Weighted clusters for the spin-1/2 J–Q model on the triangle-decorated square-octagon lattice, J = (1, 1, 1, 1), Q = 1

Spins 1/2 sit on the infinite square-octagon lattice with an extra site joined to both ends of every bond. Its 2D cell has ten sites (A1 to A4, B1 to B4, C1, C2), and A4(0,−1) is A4 shifted by (0,−1) cells. Each cell's 18 bonds form four symmetry classes:
class 1, J₁ = 1: A1–A2, A1–A3, A2–A4, A3–A4 (original bonds, making squares)
class 2, J₂ = 1: A1–B1, A1–B4, A2–B1, A2–B3, A3–B2, A3–B4, A4–B2, A4–B3 (making octagons)
class 3, J₃ = 1: A1–A4(0,−1), A2–A3(−1,0) (original bonds, making dimers)
class 4, J₄ = 1: A1–C1, A2–C2, A3–C2(1,0), A4–C1(0,1) (making three-site paths)
H = Σ J Sᵢ·Sⱼ − Q Σ R counts each bond once, with Q = 1 and ħ = 1. Each cell has a term R on the ring A1–A2–A4–A3. On a ring 1–2–3–4, R = Π₁₂Π₃₄ + Π₁₄Π₂₃, with the singlet projector Πᵢⱼ = 1/4 − Sᵢ·Sⱼ. Bound the ground-state energy per site, e.

Bounds are rounded outwards (lower ones down, upper ones up). Gaps and percentages come from the printed numbers.

Let c₁, c₂, c₃, c₄ be the means of ⟨S·S⟩ over each class and r that of ⟨R⟩ over the rings. Then e = 0.4 c₁ + 0.8 c₂ + 0.2 c₃ + 0.4 c₄ − 0.1 r. One bond has S·S = −3/4, 1/4 at total spin 0, 1, with levels −0.75, 0.25. R lies between 0 and 3/2. Term by term, e ≥ −(9/5) × 0.75 − (1/10) × 1.5 = −1.5000.

Any state bounds e from above. These repeat a unit along the given cell vectors, perhaps with commuting or disjoint gates on top, so that interval arithmetic can evaluate them on the infinite lattice.
optimized unit | repeated by | e ≤
20 unentangled spins | (1,1) (1,−1) | −0.2590
one 10-site cluster | (1,0) (0,1) | −0.4249
two 10-site clusters joined by four 4-site gates | (1,1) (1,−1) | −0.4335

For Anderson's cluster bound, spread one cell's total couplings, 4 for c₁, 8 for c₂, 2 for c₃, 4 for c₄ and −1 for r, over the matching terms in a cluster, to make an operator W. Averaged over its symmetry copies, ⟨W⟩ = 10e in the ground state, so e ≥ λ/10 for its lowest eigenvalue λ. The weights can be tuned, and other terms added with weights that cancel over equivalent places, since neither changes that average. These are five of 37 clusters tried with tuned weights, each the best trade-off of bound and simplicity in its size range, except IV, picked as a weaker contrast:
I, a class-2 bond with its five neighbours and two further sites: A1, B1, A2, B4, A3, C1, A4(0,−1), A4, C2
II, B1 with its two neighbours and eight further sites: B1, A1, A2, A3, A4, B3, B4, C1, C2, A3(−1,0), A4(0,−1)
III, B1 with its two neighbours and ten further sites: B1, A1, A2, A3, A4, B3, B4, C1, C2, A3(−1,0), A4(0,−1), C1(0,1), C2(1,0)
IV, C1 with its two neighbours and ten further sites: C1, A1, A4(0,−1), A2, A3, A2(0,−1), A3(0,−1), A4, A1(0,−1), B1, B4, B2(0,−1), B3(0,−1)
V, a class-1 square with its twelve neighbours: A1, A2, A4, A3, B1, B2, B3, B4, C1, C2, C1(0,1), C2(1,0), A1(0,1), A2(1,0), A3(−1,0), A4(0,−1)

The table has certified lower bounds on e, with the number of free weights in brackets. The gap is from a row's best bound to the best trial state's energy, relative to 0.4210, that state's depth below the infinite-temperature energy −0.0125.
cluster | sites | bonds by class | equal weights | tuned weights | added pair terms | added four-site terms | gap | seconds
I | 9 | 4+4+1+3 | −0.5821 | −0.4730 (8) | −0.4707 (20) | −0.4635 (164) | 7.1% | 6
II | 11 | 4+6+2+4 | −0.5529 | −0.4655 (5) | −0.4643 (11) | −0.4588 (111) | 6.0% | 8
III | 13 | 4+6+2+6 | −0.5294 | −0.4632 (6) | −0.4611 (21) | not run | 6.6% | 1
IV | 13 | 8+8+1+2 | −0.5527 | −0.4720 (2) | −0.4692 (4) | not run | 8.5% | 0.6
V | 16 | 4+8+4+8 | −0.5351 | −0.4560 (1) | none free | not run | 5.3% | 12
On V, tuned weights close 78% of the gap from −0.5351 and added pair terms none. The 11 sites of II beat the 13 of IV by 0.0104.

Number the sites of V from 1 to 16. Each row's terms share its weight evenly.
for | terms | equal weight | mean in a ground state of that W | tuned weight
c₁ | 1–2, 1–4, 2–3, 3–4 | 4 | −0.445 | 4
c₂ | 1–5, 1–8, 2–5, 2–7, 3–6, 3–7, 4–6, 4–8 | 8 | −0.092 | 8
c₃ | 1–16, 2–15, 3–13, 4–14 | 2 | 0.000 | 2
c₄ | 1–9, 2–10, 3–11, 4–12 | 2 | 0.000 | 3.11
c₄ | 9–16, 10–15, 11–13, 12–14 | 2 | −0.750 | 0.89
r | 1–2–3–4 | −1 | 1.336 | −1
Equal weights let c₄ be −0.750 on 9–16 but 0.000 on the equivalent 1–9. Tuning gives these two terms the weights 0.22 and 0.78, and both means become −0.261 in a mixture of the tuned W's lowest states. For total Sᶻ = 0, 1, 2, 3, 4, W's lowest levels are −4.5596, −4.5412, −4.5242, −4.4832, −4.4560, and no other sector goes below the least of them. With these rounded weights, interval Cholesky factorization proves W ≥ −4.5597, so e ≥ −0.4560.

So −0.4560 ≤ e ≤ −0.4335, which is 0.1745 to 0.1970 below the unentangled state's −0.2590. Diagonalizing 20 sites with periods (1,1) (1,−1) gives an uncertified −0.4511.
uncertified mean | optimum of cluster V | best trial state | difference × coefficient in e
c₁ | −0.3493 | −0.3645 | −0.0061
c₂ | −0.1231 | −0.1157 | 0.0059
c₃ | −0.0660 | 0.0336 | 0.0199
c₄ | −0.2607 | −0.2444 | 0.0065
r | 1.0030 | 1.0408 | −0.0038
The last column adds up to 0.0224, which differs from cluster V's gap of 0.0225 owing to rounding.

Retuning cluster III, without added terms, at other values of Q gives these bounds, beside some of its uncertified means:
Q | e ≥ | r
0.25 | −0.4145 | 0.29
0.5 | −0.4246 | 0.53
0.75 | −0.4413 | 0.79
1.25 | −0.4885 | 1.06
1.5 | −0.5162 | 1.14
2 | −0.5761 | 1.25
Used as a trial state at another Q, the original ground state has energy e + (−0.1 r)(Q − 1), which can't be below that row's bound. Since e ≤ −0.4335, Q = 2 gives r ≤ (−0.5761 + 0.4335)/(−0.1) ≤ 1.426 and Q = 0.25 gives r ≥ (−0.4145 + 0.4335)/0.075 ≥ 0.253.